Overlapping pair projectors on a graph of six sites and seven bonds

Each site has d states, and Pᵢⱼ projects two sites on the pair state (i,j) = Σₖ|kk⟩/√d. Enclose the lowest eigenvalue E₀ of
  (a) H = −P₁₂ − P₁₃ − P₂₃ − P₃₄ − P₄₅ − P₄₆ − P₅₆, with d = 3
  (b) H = −2P₁₂ − P₁₃ − P₂₃ − 2P₃₄ − P₄₅ − P₄₆ − 2P₅₆, with d = 3
  (c) H = −P₁₂ − 2P₁₃ − 2P₂₃ − P₃₄ − 2P₄₅ − 2P₄₆ − P₅₆, with d = 3

Bounds, including intermediate ones, are rounded outwards (lower ones down, upper ones up). Percentages come from the rounded numbers as printed.

(a) Giving each term its own lowest eigenvalue, E₀ ≥ −7. Two projectors that share a site obey PP′P = P/d², so their ranges overlap by 1/d. Divide each bond's coupling into weights w for its two ends. Around one site, Σ wP is then at most the top eigenvalue of the Gram matrix with diagonal w and other entries √(ww′)/d. That matrix is diagonal plus rank one, so a number λ, no less than any w, is at least that eigenvalue if Σ w/(dλ − (d − 1)w) ≤ 1. Split −H into the left sides of
  (1/2)P₁₂ + (1/2)P₁₃ ≤ 2/3, as 0.5/1 + 0.5/1 = 1
  (1/2)P₁₂ + (1/2)P₂₃ ≤ 2/3, as 0.5/1 + 0.5/1 = 1
  (1/2)P₁₃ + (1/2)P₂₃ + (1/2)P₃₄ ≤ 5/6, as 0.5/1.5 + 0.5/1.5 + 0.5/1.5 = 1
  (1/2)P₃₄ + (1/2)P₄₅ + (1/2)P₄₆ ≤ 5/6, as 0.5/1.5 + 0.5/1.5 + 0.5/1.5 = 1
  (1/2)P₄₅ + (1/2)P₅₆ ≤ 2/3, as 0.5/1 + 0.5/1 = 1
  (1/2)P₄₆ + (1/2)P₅₆ ≤ 2/3, as 0.5/1 + 0.5/1 = 1
So E₀ ≥ −13/3 ≥ −4.3334.

For an upper bound, take 3a + b + c with a = (1,2)(3,4)(5,6), b = (1,2)(3,5)(4,6), c = (1,3)(2,4)(5,6). Two such products, drawn together, form loops, and overlap by d^(loops − pairs). Pᵢⱼ multiplies that by 1 if i and j are an odd number of steps apart on a loop, by 1/d if an even number, and by 1/d² if on different loops. So
  ⟨a|H|a⟩ = −(3 + 4/9) = −31/9
  ⟨a|b⟩ = 1/3, ⟨a|H|b⟩ = −(1/3)(4 + 1/3 + 2/9) = −41/27
  ⟨a|c⟩ = 1/3, ⟨a|H|c⟩ = −(1/3)(4 + 1/3 + 2/9) = −41/27
  ⟨b|H|b⟩ = −(2 + 5/9) = −23/9
  ⟨b|c⟩ = 1/9, ⟨b|H|c⟩ = −(1/9)(5 + 2/3) = −17/27
  ⟨c|H|c⟩ = −(2 + 5/9) = −23/9
and ⟨H⟩ = [9·(−31/9) + 6·(−41/27) + 6·(−41/27) − 23/9 + 2·(−17/27) − 23/9]/[9 + 6·(1/3) + 6·(1/3) + 1 + 2·(1/9) + 1] = −1501/411 ≤ −3.6520.

Hence −4.3334 ≤ E₀ ≤ −3.6520, a gap of 24% of the trial energy's depth below the spectrum's mean (at −7/9). Numerically (uncertified) E₀ ≈ −3.8644, so the lower bound has 69% of the slack.

(b) Term by term, E₀ ≥ −10. Split −H into the left sides of
  P₁₂ + (1/2)P₁₃ ≤ 1.1, as 1/1.3 + 0.5/2.3 ≤ 0.9867
  P₁₂ + (1/2)P₂₃ ≤ 1.1, as 1/1.3 + 0.5/2.3 ≤ 0.9867
  (1/2)P₁₃ + (1/2)P₂₃ + P₃₄ ≤ 1.21, as 0.5/2.63 + 0.5/2.63 + 1/1.63 ≤ 0.9938
  P₃₄ + (1/2)P₄₅ + (1/2)P₄₆ ≤ 1.21, as 1/1.63 + 0.5/2.63 + 0.5/2.63 ≤ 0.9938
  (1/2)P₄₅ + P₅₆ ≤ 1.1, as 0.5/2.3 + 1/1.3 ≤ 0.9867
  (1/2)P₄₆ + P₅₆ ≤ 1.1, as 0.5/2.3 + 1/1.3 ≤ 0.9867
So E₀ ≥ −6.82.

For an upper bound, take 4a + b with a = (1,2)(3,4)(5,6), b = (1,2)(3,5)(4,6). So
  ⟨a|H|a⟩ = −(6 + 4/9) = −58/9
  ⟨a|b⟩ = 1/3, ⟨a|H|b⟩ = −(1/3)(7 + 1/3 + 2/9) = −68/27
  ⟨b|H|b⟩ = −(3 + 7/9) = −34/9
and ⟨H⟩ = [16·(−58/9) + 8·(−68/27) − 34/9]/[16 + 8·(1/3) + 1] = −3430/531 ≤ −6.4595.

Hence −6.82 ≤ E₀ ≤ −6.4595, a gap of 6.7% of the trial energy's depth below the spectrum's mean (at −10/9). Numerically E₀ ≈ −6.6017, so the lower bound has 61% of the slack.

(c) Term by term, E₀ ≥ −11. Split −H into the left sides of
  (1/2)P₁₂ + (1/2)P₁₃ ≤ 2/3, as 0.5/1 + 0.5/1 = 1
  (1/2)P₁₂ + (1/2)P₂₃ ≤ 2/3, as 0.5/1 + 0.5/1 = 1
  (3/2)P₁₃ + (3/2)P₂₃ + (1/2)P₃₄ ≤ 2.11, as 1.5/3.33 + 1.5/3.33 + 0.5/5.33 ≤ 0.9948
  (1/2)P₃₄ + (3/2)P₄₅ + (3/2)P₄₆ ≤ 2.11, as 0.5/5.33 + 1.5/3.33 + 1.5/3.33 ≤ 0.9948
  (1/2)P₄₅ + (1/2)P₅₆ ≤ 2/3, as 0.5/1 + 0.5/1 = 1
  (1/2)P₄₆ + (1/2)P₅₆ ≤ 2/3, as 0.5/1 + 0.5/1 = 1
So E₀ ≥ −1033/150 ≥ −6.8867.

For an upper bound, take a + b + c with a = (1,3)(2,5)(4,6), b = (1,3)(2,6)(4,5), c = (1,5)(2,3)(4,6). So
  ⟨a|H|a⟩ = −(4 + 7/9) = −43/9
  ⟨a|b⟩ = 1/3, ⟨a|H|b⟩ = −(1/3)(6 + 1/3 + 4/9) = −61/27
  ⟨a|c⟩ = 1/3, ⟨a|H|c⟩ = −(1/3)(6 + 1/3 + 4/9) = −61/27
  ⟨b|H|b⟩ = −(4 + 7/9) = −43/9
  ⟨b|c⟩ = 1/9, ⟨b|H|c⟩ = −(1/9)(9 + 2/3) = −29/27
  ⟨c|H|c⟩ = −(4 + 7/9) = −43/9
and ⟨H⟩ = [−43/9 + 2·(−61/27) + 2·(−61/27) − 43/9 + 2·(−29/27) − 43/9]/[1 + 2·(1/3) + 2·(1/3) + 1 + 2·(1/9) + 1] = −689/123 ≤ −5.6016.

Hence −6.8867 ≤ E₀ ≤ −5.6016, a gap of 29% of the trial energy's depth below the spectrum's mean (at −11/9). Numerically E₀ ≈ −6.0368, so the lower bound has 66% of the slack.